Sums of squares for the gap of a spin-1 chain with a polarized valence bond

On an infinite chain with the spin-1 states |+⟩, |0⟩, |−⟩, Ω has amplitudes ⋯A(s₁)A(s₂)⋯, where
A(+) = [[0,2], [0,0]]
A(0) = [[1,0], [0,−3]]
A(−) = [[0,0], [−1,0]]
In H = Σhᵢ, each h = P₁ + P₂ + P₃ + P₄ + 3P₅ acts on 2 adjacent sites. The P's project on the spans of these orthogonal vectors (squared norms in brackets):
P₁: φ₁ = |++⟩ (1)
P₂: φ₂ = |−−⟩ (1)
P₃: φ₃ = |+0⟩ + 3|0+⟩ (10)
P₄: φ₄ = |+−⟩ + 2|00⟩ + 9|−+⟩ (86)
P₅: φ₅ = |0−⟩ + 3|−0⟩ (10)
Bound the bulk gap Δ.

All bounds are rounded outwards (lower ones down, upper ones up). The percentage width comes from the printed bounds, as does the percentage after “at least”, which is rounded down.

The entries of A(s₁)A(s₂) give the 2-site states that occur in Ω:
(1,1): −2|+−⟩ + |00⟩
(1,2): −6|+0⟩ + 2|0+⟩
(2,1): 3|0−⟩ − |−0⟩
(2,2): 9|00⟩ − 2|−+⟩
They span 4 of 9 dimensions. Products of length 2 span all 2×2 matrices and 3 sites have exactly 4 zero-energy states. So on any longer stretch those differ only by their end indices, and Ω is the infinite chain's only one.

The transfer map E(X) = ΣA(s)XA(s)ᵀ is [[1,4], [1,9]] on X₁₁,X₂₂ and −3 on X₁₂ (likewise transposed). From (x + 3)²(x² − 10x + 5) = 0 its top eigenvalue is λ = 5 + 2√5, with left eigenvector L = diag(1, 8.472) and right R = diag(1, 2.118). The next in modulus is −3, so the correlation length is 0.870.

Upper bound. Superpose, with phases zˣ = e^(ikx), the states in which site x has B in place of A, where B(+) = 2e₂₂, B(0) = e₂₁, B(−) = 0 in matrix units eᵢⱼ. A term of H feels only the copies with B under it, and each φ with N ≠ 0 contributes (from unrounded λ, L and R, here and below):
φ | N = ⟨φ|BA + zAB⟩ | weight × tr(N†LNR)/‖φ‖²
φ₁ | 4ze₁₂ | 33.889
φ₃ | 2ze₁₁ − 18ze₂₂ | 581.79
φ₄ | −6ze₂₁ | 3.5465
The sum 619.23, over λ²tr(LR) = 1699.7, is the energy per site: 0.3643 at k = π. Copies 0,1,2,3 sites apart overlap by 0.447, −0.142, 0.0449, −0.0142, and the Fourier sum of all overlaps is the squared norm per site, 0.8618. So Δ ≤ 0.423. The single mode Σₓe^(ikx)(Oₓ − ⟨O⟩)Ω with O = |+⟩⟨0| and k = π gives 0.454. Optimizing B on 1, 2, 3, 4, 5 sites (8, 24, 72, 216, 648 parameters, 1 s) gives Δ ≤ 0.4228, 0.42179, 0.421674, 0.421665, 0.421665 at k = π.

A short certificate, checked exactly, is M = {h₁,h₂} + ΣᵢΣ_P aᵢ(P) g(P) Pᵢ ≥ 0, where h = Σg(P) P:
P | g | a₁, a₂ | g − Σa
P₁ | 1 | 0.31, 0.29 | 0.4
P₂ | 1 | −0.1, 0.7 | 0.4
P₃ | 1 | 0.3, 0.3 | 0.4
P₄ | 1 | 0.05, 0.55 | 0.4
P₅ | 3 | 1, 1.6 | 0.4
The anticommutators have total weight 1 at distance 1, as in H², and farther terms commute and have products ≥ 0. So the translates of M add up to at most H² − 0.4H, and Δ ≥ 0.4.

Lower bounds. Let εₘ be the least nonzero level of m consecutive terms with open ends. Terms more than 1 apart commute, so their products are ≥ 0, and ‖h‖ ≤ 3. Squaring the block and adding its translates, as Knabe did, then gives Δ ≥ (mεₘ − 3)/(m − 1), which no length below makes positive. Gosset and Mozgunov's weights j(m + 1 − j) on the terms give (28/27)(ε₆ − 9/28) at m = 6. More flexibly, a semidefinite program makes Σᵢⱼhᵢhⱼ/(m − |i − j|) − γΣhᵢ/m + Y⊗1 − 1⊗Y ≥ 0 on the block, where Y acts on the excited states of m − 1 terms, within each class of strings that they connect. Over all translates Y cancels and only distant products are missing, so H² ≥ γH and Δ ≥ γ.
m | largest matrix | εₘ ≥ | Gosset–Mozgunov | unknowns in Y | γ | seconds
2 | 7 | 7/10 | none | 5 | 0.405 | 0.02
3 | 19 | 0.5823 | none | 59 | 0.4200 | 0.05
4 | 51 | 0.5261 | none | 525 | 0.42149 | 0.2
5 | 141 | 0.4950 | 0.0726 | 4407 | 0.421649 | 17
6 | 393 | 0.4760 | 0.160 | – | not run | 0.2

What mattered at m = 4. Each version of that inequality is limited by a worst block state (uncertified), whose products at distance 0, 1, … add up to about the best γ, in units of its energy. With Y = 0 it has 14, 36, 36, 14% of its energy on successive terms, whereas Y forces equal shares.
version | % of its energy in the leading parts of h | products by distance | γ
Y = 0 | P₃: 79, P₁: 21, the rest: <1 | 1.000, −0.633, 0.003, 0.0001 | 0.369
no products beyond distance 1 | P₃: 92, P₁: 6, P₄: 2, the rest: <1 | 1.002, −0.588 | 0.4137
full | P₃: 93, P₁: 6, P₄: 1, the rest: <1 | 1.000, −0.582, 0.003, 0.0002 | 0.42149
The best trial state puts 6, ≈0, 93, 1, <1% of its energy in P₁, P₂, P₃, P₄, P₅.

So 0.421649 ≤ Δ ≤ 0.421665, a width of 0.0038% of the upper bound. The level ε₆ exceeds Δ by at least 12%. A ring of 9 sites has gap 0.456 (uncertified), but these bounds are for the infinite chain.